Building Bazley's bound for ¹Σ⁺, ³Σ⁺ and ³Π in He₂H₂⁴⁺ (line, R = 0.8 bohr)

Two electrons move in the continuum around fixed nuclei: He(1), H(1), He(2) and H(2) lie on a line in that order, with spacing R, where R = 0.8. In atomic units Ĥ = h₁ + h₂ + 1/r₁₂, with h = −∇²/2 − 2/r_He(1) − 1/r_H(1) − 2/r_He(2) − 1/r_H(2). Energies omit the nuclear repulsion, 3·2/0.8 + 1/1.6 + 4/1.6 + 2/2.4 ≈ 11.458. The point group is C∞v, of whose rotations about the z axis only multiples of 45° are used to sort the states. In each of the sectors ¹Σ⁺ (totally symmetric), ³Σ⁺ and ³Π (transforming like x), the levels are E₀ ≤ E₁ ≤ …, with each multiplet counted once. Which configurations carry the lower bound on E₀?

Bounds are rounded outwards (lower ones down, upper ones up). Gaps and percentages come from the printed numbers.

The states of h below −0.79 are counted by the eigenvalues above 1 of its Birman–Schwinger kernel. Expanding that in 2024 Sturmians, with a bound on the rest, shows that eigenvalue number 32 is at most 0.982, so there are only 31: 11×σ + 6×π + 3×δ + φ. Gaussian orbitals |i⟩ approximate those, and 3×σ + 2×π more, marked °, allow for correlation. Bounds on their residuals prove h ≥ Σ eᵢ|i⟩⟨i| − 0.79(1 − P), where P projects on all 38. These are the main ones used below, with their radius about the centre of charge, their mean inverse distance from each kind of centre (which shows where they sit) and their e:

orbital | √⟨r²⟩ | ⟨1/r_He(1)⟩ | ⟨1/r_H(1)⟩ | ⟨1/r_He(2)⟩ | ⟨1/r_H(2)⟩ | e
1σ | 0.846 | 0.99 | 1.55 | 1.85 | 0.94 | −5.826
2σ | 1.16 | 1.72 | 1.18 | 1.20 | 0.81 | −4.685
3σ | 1.56 | 0.87 | 1.00 | 0.95 | 1.18 | −2.926
1π | 1.44 | 0.69 | 0.87 | 0.84 | 0.62 | −2.867
4σ | 1.9 | 0.64 | 0.64 | 0.75 | 0.55 | −2.247
5σ | 2.4 | 0.66 | 0.67 | 0.63 | 0.52 | −1.981
2π | 2.0 | 0.63 | 0.62 | 0.62 | 0.59 | −1.977
3π | 3.0 | 0.40 | 0.47 | 0.46 | 0.39 | −1.493
6σ | 3.2 | 0.45 | 0.50 | 0.45 | 0.46 | −1.415
6π | 5.1 | 0.26 | 0.29 | 0.28 | 0.25 | −0.905
10σ | 5.4 | 0.28 | 0.30 | 0.27 | 0.27 | −0.856
8π° | 2.6 | 0.63 | 0.93 | 0.98 | 0.60 | −0.274
14σ° | 2.7 | 0.67 | 1.07 | 1.27 | 1.02 | −0.082

Without repulsion a configuration has its bare energy, the sum of its e. A state with an electron outside P is only known to lie above −5.826 − 0.79 = −6.616, a ceiling on every bound from these orbitals. Bazley's projection restores part of the repulsion: by Cauchy–Schwarz, 1/r₁₂ is at least the operator that is (Q r₁₂ Q)⁻¹ on a set Q of configurations and 0 elsewhere, so that replacement lowers every level. A bound is set either by an eigenvalue of the matrix inside Q or by something left outside. Q starts from the lowest configuration. Each later step adds the lowest one outside if that holds the bound down, and otherwise the one that gains most at that step. The first few give a certificate: with their bare energies D on a diagonal and a rounded matrix M ≥ Q r₁₂ Q, completing squares in D + M⁻¹ − x leaves as many negative ones as there are eigenvalues below x. That is done with the exact M⁻¹ and shown rounded, without terms under 0.0005, and rounding M and x can leave it a little below the table's row for the same configurations. The conclusions use each table's last row, and not these short certificates.

¹Σ⁺ has 14·15/2 (σ⊗σ) + 8·9/2 (π⊗π) + 3·4/2 (δ⊗δ) + 1·2/2 (φ⊗φ) = 148 configurations. From above, 256 correlated Gaussians give −10.5245, which leaves 1.1275 to recover from bare (1σ)².

added to Q | its bare energy | bound set by | E₀ ≥ | recovered
(1σ)² | −5.826 − 5.826 = −11.652 | Q's matrix | −10.718 | 82.8%
(2σ)² | −4.685 − 4.685 = −9.370 | Q's matrix | −10.684 | 85.9%
1σ 3σ | −5.826 − 2.926 = −8.752 | Q's matrix | −10.662 | 87.8%
1σ 4σ | −5.826 − 2.247 = −8.073 | Q's matrix | −10.653 | 88.6%
(1π)² | −2.867 − 2.867 = −5.734 | Q's matrix | −10.646 | 89.2%
2σ 5σ | −4.685 − 1.981 = −6.666 | Q's matrix | −10.642 | 89.6%
1σ 14σ° | −5.826 − 0.082 = −5.908 | Q's matrix | −10.637 | 90.0%
all 148 |  | Q's matrix | −10.578 | 95.3%

For the first three, with x = −10.664:

rows of M | rows of M⁻¹, to four decimals | diagonal of D + M⁻¹ − x
1.071  −0.283  0.260 | 1.0122  0.1756  −0.1321 | 0.0242
−0.283  1.367  −0.351 | 0.1756  0.8079  0.1559 | 2.1019
0.260  −0.351  1.526 | −0.1321  0.1559  0.7137 | 2.6257

The quadratic form is about 2.626(v₃ − 0.050v₁ + 0.059v₂)² + 2.093(v₂ + 0.088v₁)² + 0.0014v₁². Outside Q nothing is below 1σ 2σ at −10.511, so E₀ ≥ −10.664, against the table's −10.662.

³Σ⁺ has 14·13/2 (σ⊗σ) + 8·7/2 (π⊗π) + 3·2/2 (δ⊗δ) = 122 configurations. From above, 256 correlated Gaussians give −9.8232, which leaves 0.6878 to recover from bare 1σ 2σ.

added to Q | its bare energy | bound set by | E₀ ≥ | recovered
1σ 2σ | −5.826 − 4.685 = −10.511 | Q's matrix | −9.894 | 89.7%
2σ 3σ | −4.685 − 2.926 = −7.611 | Q's matrix | −9.868 | 93.5%
1σ 5σ | −5.826 − 1.981 = −7.807 | Q's matrix | −9.862 | 94.4%
2σ 6σ | −4.685 − 1.415 = −6.100 | Q's matrix | −9.859 | 94.8%
2σ 14σ° | −4.685 − 0.082 = −4.767 | Q's matrix | −9.857 | 95.1%
2σ 10σ | −4.685 − 0.856 = −5.541 | Q's matrix | −9.855 | 95.4%
3σ 5σ | −2.926 − 1.981 = −4.907 | Q's matrix | −9.854 | 95.5%
all 122 |  | Q's matrix | −9.838 | 97.8%

For the first three, with x = −9.863:

rows of M | rows of M⁻¹, to four decimals | diagonal of D + M⁻¹ − x
1.621  −0.409  0.231 | 0.6558  0.1248  −0.0517 | 0.0078
−0.409  2.052  −0.235 | 0.1248  0.5167  0.0392 | 2.7687
0.231  −0.235  2.362 | −0.0517  0.0392  0.4323 | 2.4883

The quadratic form is about 2.769(v₂ + 0.045v₁ + 0.014v₃)² + 2.488(v₃ − 0.021v₁)² + 0.0010v₁². Outside Q nothing is below 1σ 3σ at −8.752, so E₀ ≥ −9.863, against the table's −9.862.

³Π has 14·8 (σ⊗π) + 8·3 (π⊗δ) + 3·1 (δ⊗φ) = 139 configurations. From above, 256 correlated Gaussians give −8.0093, which leaves 0.6837 to recover from bare 1σ 1π.

added to Q | its bare energy | bound set by | E₀ ≥ | recovered
1σ 1π | −5.826 − 2.867 = −8.693 | Q's matrix | −8.083 | 89.2%
1σ 3π | −5.826 − 1.493 = −7.319 | Q's matrix | −8.071 | 91.0%
2σ 2π | −4.685 − 1.977 = −6.662 | Q's matrix | −8.065 | 91.9%
1π 4σ | −2.867 − 2.247 = −5.114 | Q's matrix | −8.059 | 92.7%
1σ 8π° | −5.826 − 0.274 = −6.100 | Q's matrix | −8.055 | 93.3%
1σ 6π | −5.826 − 0.905 = −6.731 | Q's matrix | −8.050 | 94.0%
3σ 1π | −2.926 − 2.867 = −5.793 | Q's matrix | −8.047 | 94.5%
all 139 |  | Q's matrix | −8.026 | 97.6%

For the first three, with x = −8.066:

rows of M | rows of M⁻¹, to four decimals | diagonal of D + M⁻¹ − x
1.639  −0.362  −0.233 | 0.6360  0.0761  0.0636 | 0.0090
−0.362  2.914  0.133 | 0.0761  0.3532  −0.0135 | 1.1002
−0.233  0.133  2.172 | 0.0636  −0.0135  0.4680 | 1.8720

The quadratic form is about 1.872(v₃ + 0.034v₁ − 0.007v₂)² + 1.100(v₂ + 0.070v₁)² + 0.0015v₁². Outside Q nothing is below 1σ 2π at −7.803, so E₀ ≥ −8.066, against the table's −8.065.

Taking out of the full Q every configuration with an orbital of one symmetry lowers the bounds by:

orbitals | ¹Σ⁺ | ³Σ⁺ | ³Π
σ | 1.074 (to bare (1σ)²) | 0.673 (to bare 1σ 2σ) | 0.667 (to bare 1σ 1π)
π | 0.025 | 0.004 | 0.667 (to bare 1σ 1π)
δ | under 0.001 | under 0.001 | 0.004
φ | under 0.001 | unused | under 0.001

The full bounds took 67 s. In the vector that attains each (uncertified), the slack comes from the projected repulsion and from replacing h by e. Those two parts reach from the unrounded bound up to that vector's own true energy, and so need not add up to the gap to the Gaussians' upper bound. That gap is also given relative to the ionization energy (the ion's ground energy, from a separate trial function, less this level's upper bound: −5.823 + 10.524 = 4.701 for ¹Σ⁺, −5.823 + 9.823 = 4.000 for ³Σ⁺, −5.823 + 8.009 = 2.186 for ³Π).

sector | leading weights | true − projected repulsion | ⟨h₁ + h₂⟩ − bare | gap
¹Σ⁺ | (1σ)² 0.963, 1σ 2σ 0.013, (2σ)² 0.013 | 1.0501 − 0.9940 = 0.0561 | 0.0070 | 0.0535 (1.1%)
³Σ⁺ | 1σ 2σ 0.995, 2σ 3σ 0.0031, 1σ 5σ 0.00091 | 0.6675 − 0.6583 = 0.0092 | 0.0063 | 0.0148 (0.37%)
³Π | 1σ 1π 0.985, 1σ 3π 0.0091, 2σ 2π 0.0017 | 0.6547 − 0.6413 = 0.0134 | 0.0053 | 0.0167 (0.76%)